Bound states of a waveguide junction with three leads

↑ · · ↑
A B C D
· · ↓ ·

The lettered columns are 3, 1, 3 and 3 wide, and the row is 2 high. Each arrow continues its row or column to infinity. With hard walls, bound the eigenvalues λₙ of −∇² below the continuum.

Bounds are rounded outwards (lower ones down, upper ones up).

The leads are 3 wide, so the continuum's edge is π²/9 = 1.096623. Cutting off the leads and separating these pieces, with Neumann conditions on all sides that aren't entirely wall, can only lower any level that lies below the edge:

piece | size | hard on | levels/π²
A | 3×2 | left, bottom | (1/6)² + (1/4)² = 13/144; too high: (1/2)² + (1/4)² = 5/16
B | 1×2 | bottom, top | too high: 0 + (1/2)² = 1/4
C | 3×2 | top | 0 + (1/4)² = 1/16; too high: (1/3)² + (1/4)² = 25/144
D | 3×2 | right, bottom | (1/6)² + (1/4)² = 13/144; too high: (1/2)² + (1/4)² = 5/16

With three values below 1/9, at most three levels lie there. Hard walls around ABCD give 13/50, too high to show binding.

Hersch's method gives each shared border its own number p, and adds p∫ψ² over that border to the energy on one side and −p∫ψ² on the other, which changes nothing in total. Each rectangle then separates into intervals with these Robin coefficients at their ends (∞ at walls, 0 at leads), and the lettered part's energy is at least the lowest rectangle's level. The table gives each interval's two coefficients and its ground state, with rounded constants and coordinates measured within the rectangle, and adds up the exact levels, each rounded down.

cell | x ends: ground state | y ends: ground state | level ≥
A | (∞, −0.09): sin(0.459x) | (∞, 0): sin(πy/4) | 0.210 + 0.616 = 0.826
B | (0.09, −1.12): cosh(1.28x + 0.070) | (∞, ∞): sin(πy/2) | −1.641 + 2.467 = 0.826
C | (1.12, 0.09): sin(0.459x + 0.39) | (0, ∞): cos(πy/4) | 0.210 + 0.616 = 0.826
D | (−0.09, ∞): sin(0.459(3−x)) | (∞, 0): sin(πy/4) | 0.210 + 0.616 = 0.826

The lowest is 0.826, which is below the edge and decides nothing.

Cut each lead off. A hard wall at the cut raises the levels. A Robin wall with the coefficient κ = √(t − ε), where t is that lead's threshold, can only lower any level that lies below the energy ε. With ε at the edge, finite elements (Lehmann–Goerisch from below, Ritz from above) bracket the count:

lead kept, in widths | Robin levels ≥ | hard levels ≤ | count | time
0 | 1.119 | 2.567 | 0 | 0.2 s
1/2 | 1.128 | 1.474 | 0 | 0.3 s
3/2 | 1.111 | 1.201 | 0 | 0.5 s

So no level lies below the edge.